Intermediate Hamiltonians for the Yukawa (Debye–Hückel) potential

In the continuum in three dimensions, H = −½∇² + V(r) in atomic units, with V(r) = −e^(−0.05r)/r. Bound the lowest level E with ℓ = 0 and with ℓ = 1, by splitting off a solvable Coulomb Hamiltonian H₀ and projecting the rest on N functions. Errors, in brackets, are relative to the binding energy.

Bounds are rounded outwards (lower ones down, upper ones up), and the Sturmians' κ and Z in the safe direction. Errors come from the printed numbers.

Write H = H₀ + W with W > 0. By Cauchy–Schwarz, W ≥ Σ|i⟩(B⁻¹)ᵢⱼ⟨j| for any N functions, where Bᵢⱼ = ⟨i|1/W|j⟩. Bazley takes H₀'s lowest eigenstates, so the levels are bounded below by those of an N×N matrix, but capped at the first level of H₀ that is left out. Ritz's upper bound uses ⟨i|W|j⟩ in place of B⁻¹. Integrals and eigenvalues are enclosed in interval arithmetic, and errors are measured from the middle of a validated node count's interval. The tables give that matrix's lowest eigenvalue, the cap, and the resulting bounds.

For ℓ = 0, −0.451816429 < E < −0.451816428, and the next level is between −0.0817712 and −0.0817711. The base potential −1/r leaves W = 1/r − e^(−0.05r)/r. H₀'s levels begin −0.5, −1/8 and −1/18, and its first two reduced radial functions are r e^(−r) and (1 − r/2)r e^(−r/2). In the first, ⟨1/W⟩ ≈ 20.7625, whose inverse 0.0481638 replaces ⟨W⟩ = 81/1681 ≈ 0.0481856. For N = 2, with normalized functions, B ≈ [[20.7625, −0.291753], [−0.291753, 23.1745]] and B⁻¹ ≈ [[0.0481723, 0.000606460], [0.000606460, 0.0431585]].
N | matrix's lowest | cap | lower | Ritz | lower, next level
1 | −0.4518362 | −1/8 | −0.451837 (0.0046%) | −0.4518143 (0.00047%) | −0.1250 (53%)
2 | −0.4518287 | −1/18 | −0.451829 (0.0028%) | −0.45181550 (0.00021%) | −0.081841 (0.085%)
3 | −0.4518272 | −1/32 | −0.451828 (0.0026%) | −0.45181568 (0.00017%) | −0.081810 (0.048%)
4 | −0.4518267 | −0.02 | −0.451827 (0.0023%) | −0.45181574 (0.00015%) | −0.081802 (0.038%)
6 | −0.451826301 | −1/98 | −0.4518264 (0.0022%) | −0.45181579 (0.00014%) | −0.081797 (0.032%)

Bound Coulomb states are not complete, but the Sturmians Sₙ, which are r e^(−κr) times Laguerre polynomials orthonormal in the weight 1/r, are. With a base −Z/r, they make H₀ + ½κ² diagonal, with entries κ(n + 1) − Z for n = 0, 1, …. Projecting W on Sₙ/r then proves E ≥ −½κ² if that diagonal plus B⁻¹ is positive, and no omitted entry is negative. Any Z ≥ 1 keeps W positive, and Z is taken about as large as the omitted entries allow. The Ritz column uses its own κ, at which −½κ² is its result. For N = 1, κ = 0.9506022 and Z = 1.9 give the entries −0.9493978 and 0.0012044, and B⁻¹ ≈ 0.949397887 lifts the first to 8.7×10⁻⁸. For N = 2, κ = 0.9505962 and Z = 2.8 give the entries −1.8494038, −0.8988076 and 0.0517886. Then B ≈ [[0.5405499356, 0.009819708552], [0.009819708552, 0.5276829227]], and the sum [[0.0011896497, −0.034437894], [−0.034437894, 0.99691069]] has determinant 6.0×10⁻⁹.
N | κ | Z | lower | Sturmian Ritz | time
1 | 0.9506022 | 1.9 | −0.4518223 (0.0013%) | −0.4505 (0.29%) | 30 ms
2 | 0.9505962 | 2.8 | −0.45181657 (0.000031%) | −0.4518116 (0.0011%) | 80 ms
From below, one Sturmian beats the best result with six bound states.

For ℓ = 1, −0.080740388 < E < −0.080740387, and the next level is between −0.0185578 and −0.0185577. With the base −1/r, H₀'s levels begin −1/8, −1/18 and −1/32, and its first two reduced radial functions are r²e^(−r/2) and (1 − r/6)r²e^(−r/3). In the first, ⟨1/W⟩ ≈ 22.6247, whose inverse 0.0441995 replaces ⟨W⟩ = 34481/777924 ≈ 0.0443244. For N = 2, with normalized functions, B ≈ [[22.62471, −0.9901990], [−0.9901990, 26.99181]] and B⁻¹ ≈ [[0.0442705, 0.00162407], [0.00162407, 0.0371079]].
N | matrix's lowest | cap | lower | Ritz | lower, next level
1 | −0.0808005 | −1/18 | −0.080801 (0.075%) | −0.080675 (0.081%) | −0.0556 (200%)
2 | −0.0807718 | −1/32 | −0.080772 (0.039%) | −0.080724 (0.020%) | −0.0313 (69%)
3 | −0.0807648 | −0.02 | −0.080765 (0.030%) | −0.0807307 (0.012%) | −0.0200 (7.8%)
4 | −0.0807621 | −1/72 | −0.080763 (0.028%) | −0.0807327 (0.0095%) | −0.018579 (0.11%)
6 | −0.0807599 | −1/128 | −0.080760 (0.024%) | −0.0807341 (0.0078%) | −0.018577 (0.10%)

With Sturmians, the entries are κ(n + 2) − Z. For N = 1, κ = 0.40277 and Z = 1.2 give the entries −0.39446 and 0.00831, and B⁻¹ ≈ 0.394471 lifts the first to 0.000011. For N = 2, κ = 0.401872 and Z = 1.6 give the entries −0.796256, −0.394384 and 0.007488. Then B ≈ [[1.24309653, 0.132654321], [0.132654321, 1.15851471]], and the sum [[0.01813785, −0.09325118], [−0.09325118, 0.4794678]] has determinant 7.3×10⁻⁷.
N | κ | Z | lower | Sturmian Ritz | time
1 | 0.40277 | 1.2 | −0.08112 (0.47%) | −0.0756 (6.4%) | 40 ms
2 | 0.401872 | 1.6 | −0.080751 (0.013%) | −0.08045 (0.36%) | 0.1 s
3 | 0.4018476 | 2 | −0.08074075 (0.00045%) | −0.080724 (0.020%) | 0.2 s
From below, two Sturmians beat the best result with six bound states.